Sums of squares for the gap of a 6-state chain with a matrix-product ground state

On an infinite chain with the states |0⟩, |1⟩, |2⟩, |3⟩, |4⟩, |5⟩, Ω has amplitudes ⋯A(s₁)A(s₂)⋯, where
A(0) = [[0,0,1], [0,0,0], [0,0,0]]
A(1) = [[0,0,0], [1,0,0], [0,1,0]]
A(2) = [[0,2,0], [0,0,1], [0,0,0]]
A(3) = [[0,0,0], [0,0,0], [1,0,0]]
A(4) = [[1,0,0], [0,1,0], [0,0,1]]
A(5) = [[0,0,0], [0,0,0], [0,1,0]]
In H = Σhᵢ, each h = P₁ + P₂ + 2P₃ + 3P₄ + 3P₅ + 3P₆ acts on 2 adjacent sites. The P's project on the spans of these orthogonal vectors (squared norms in brackets):
P₁: φ₁ = |00⟩ (1); φ₂ = |02⟩ (1); φ₃ = |13⟩ (1); φ₄ = |15⟩ (1); φ₅ = |20⟩ (1); φ₆ = |31⟩ (1); φ₇ = |33⟩ (1); φ₈ = |35⟩ (1); φ₉ = |50⟩ (1); φ₁₀ = |53⟩ (1); φ₁₁ = |55⟩ (1)
P₂: φ₁₂ = |01⟩ − |05⟩ (2); φ₁₃ = |24⟩ − |42⟩ (2); φ₁₄ = 2|01⟩ + 2|05⟩ + 2|10⟩ − |24⟩ − |42⟩ (14)
P₃: φ₁₅ = |30⟩ − |52⟩ (2); φ₁₆ = |03⟩ + |12⟩ − |25⟩ − |44⟩ (4); φ₁₇ = 2|03⟩ − 2|21⟩ − |30⟩ + 2|44⟩ − |52⟩ (14); φ₁₈ = 25|03⟩ − 7|12⟩ − 4|21⟩ + 35|25⟩ + 12|30⟩ − 17|44⟩ + 12|52⟩ (2492)
P₄: φ₁₉ = |04⟩ − |40⟩ (2); φ₂₀ = |04⟩ − |22⟩ + |40⟩ (3)
P₅: φ₂₁ = |11⟩ − |34⟩ (2); φ₂₂ = |43⟩ − |51⟩ (2); φ₂₃ = |11⟩ + |34⟩ − |43⟩ − |51⟩ (4)
P₆: φ₂₄ = |14⟩ − |41⟩ (2); φ₂₅ = |45⟩ − |54⟩ (2); φ₂₆ = |32⟩ − |45⟩ − |54⟩ (3); φ₂₇ = 3|14⟩ − 6|23⟩ − 2|32⟩ + 3|41⟩ − |45⟩ − |54⟩ (60)
Bound the bulk gap Δ.

All bounds are rounded outwards (lower ones down, upper ones up). The percentage width comes from the printed bounds, as does the factor after “at least”, which is rounded down.

The entries of A(s₁)A(s₂) give the 2-site states that occur in Ω:
(1,1): |03⟩ + 2|21⟩ + |44⟩
(1,2): |01⟩ + |05⟩ + 2|24⟩ + 2|42⟩
(1,3): |04⟩ + 2|22⟩ + |40⟩
(2,1): |14⟩ + |23⟩ + |41⟩
(2,2): 2|12⟩ + |21⟩ + |25⟩ + |44⟩
(2,3): |10⟩ + |24⟩ + |42⟩
(3,1): |11⟩ + |34⟩ + |43⟩ + |51⟩
(3,2): |14⟩ + 2|32⟩ + |41⟩ + |45⟩ + |54⟩
(3,3): |12⟩ + |30⟩ + |44⟩ + |52⟩
They span 9 of 36 dimensions. Products of length 2 span all 3×3 matrices and 3 sites have exactly 9 zero-energy states. So on any longer stretch those differ only by their end indices, and Ω is the infinite chain's only one.

The transfer map E(X) = ΣA(s)XA(s)ᵀ is [[1,4,1], [1,1,1], [1,2,1]] on X₁₁,X₂₂,X₃₃, [[1,2], [1,1]] on X₁₂,X₂₃ (likewise transposed) and 1 on X₁₃ (likewise transposed). From (x + 1)x(x − 1)²(x − 4)(x² − 2x − 1)² = 0 its top eigenvalue is λ = 4, with left eigenvector L = diag(1, 2, 1) and right R = diag(7, 4, 5). The next in modulus is 2.414, so the correlation length is 1.98.

Upper bound. Superpose, with phases zˣ = e^(ikx), the states in which site x has B in place of A, where B(0) = 3e₁₂ + e₂₃, B(1) = 0, B(2) = e₁₁ + 4e₂₂, B(3) = 0, B(4) = e₂₁ + 2e₃₂, B(5) = 0 in matrix units eᵢⱼ. A term of H feels only the copies with B under it, and each φ with N ≠ 0 contributes:
φ | N = ⟨φ|BA + zAB⟩ | weight × tr(N†LNR)/‖φ‖²
φ₂ | 3e₁₃ | 45
φ₅ | (1+2z)e₁₃ | 25 + 20 cos k
φ₉ | ze₃₃ | 5
φ₁₂ | 3e₁₁ | 63/2
φ₁₃ | (1+z)e₁₁ + (2−2z)e₂₂ − 2e₃₃ | 49 − 25 cos k
φ₁₄ | (5−3z)e₁₁ − 2e₂₂ + (−2+2z)e₃₃ | 155/7 − (125/7) cos k
φ₁₅ | −ze₃₂ | 4
φ₁₆ | (−2+2z)e₃₂ | 16 − 16 cos k
φ₁₇ | (−4+2z)e₂₁ + (4−3z)e₃₂ | 380/7 − (320/7) cos k
φ₁₈ | (−8−24z)e₂₁ + (−34+22z)e₃₂ | 7760/623 − (304/623) cos k
φ₁₉ | (3−z)e₁₂ − ze₂₃ | 75 − 36 cos k
φ₂₀ | (1−3z)e₁₂ + (−2+z)e₂₃ | 90 − 64 cos k
φ₂₄ | (−2+z)e₃₁ | 105/2 − 42 cos k
φ₂₅ | −ze₃₁ | 21/2
φ₂₇ | 6e₃₁ | 63/5
The sum 504.98 − 227.06 cos k, over λ²tr(LR) = 320, is the energy per site: 0.8685 at k = 0. Copies 0,1,2,3 sites apart overlap by 211/80, 7/8, 229/320, 33/80, and the Fourier sum of all overlaps is the squared norm per site, 4429/560. So Δ ≤ 0.110. The single mode Σₓe^(ikx)(Oₓ − ⟨O⟩)Ω with O = |1⟩⟨3| and k = 0 gives 0.826. Optimizing B on 1, 2 sites (45, 270 parameters, 0.1 s) gives Δ ≤ 0.105, 0.0935 at k = 0.

Lower bounds. Let εₘ be the least nonzero level of m consecutive terms with open ends. Terms more than 1 apart commute, so their products are ≥ 0, and ‖h‖ ≤ 3. Squaring the block and adding its translates, as Knabe did, then gives Δ ≥ (mεₘ − 3)/(m − 1), which no length below makes positive. More flexibly, a semidefinite program makes Σᵢⱼhᵢhⱼ/(m − |i − j|) − γΣhᵢ/m + Y⊗1 − 1⊗Y ≥ 0 on the block, where Y acts on the excited states of m − 1 terms, within each class of strings that they connect. Over all translates Y cancels and only distant products are missing, so H² ≥ γH and Δ ≥ γ.
m | largest matrix | εₘ ≥ | unknowns in Y | γ | seconds
2 | 35 | 0.2830 | 46 | fails (≈ −0.50) | 0.09
3 | 182 | 0.1934 | 2325 | 0.0641 | 6

What mattered at m = 3. Each version of that inequality is limited by a worst block state (uncertified), whose products at distance 0, 1, … add up to about the best γ, in units of its energy. With Y = 0 it has 28, 51, 21% of its energy on successive terms, whereas Y forces equal shares.
version | % of its energy in the leading parts of h | products by distance | γ
Y = 0 | P₁: 39, P₂: 25, P₄: 13, P₃: 11, the rest: 12 | 1.611, −2.111, 0.150 | none
no products beyond distance 1 | P₁: 38, P₂: 20, P₃: 13, P₄: 13, the rest: 16 | 1.707, −1.946 | none
full | P₁: 44, P₂: 22, P₄: 13, P₃: 10, the rest: 11 | 1.5791, −1.6105, 0.0955 | 0.0641
The best trial state puts 43, 23, 9, 14, 2, 9% of its energy in P₁, P₂, P₃, P₄, P₅, P₆.

So 0.0641 ≤ Δ ≤ 0.0935, a width of 31% of the upper bound. The level ε₃ exceeds Δ by a factor of at least 2.0. A ring of 5 sites has gap 0.0903 (uncertified).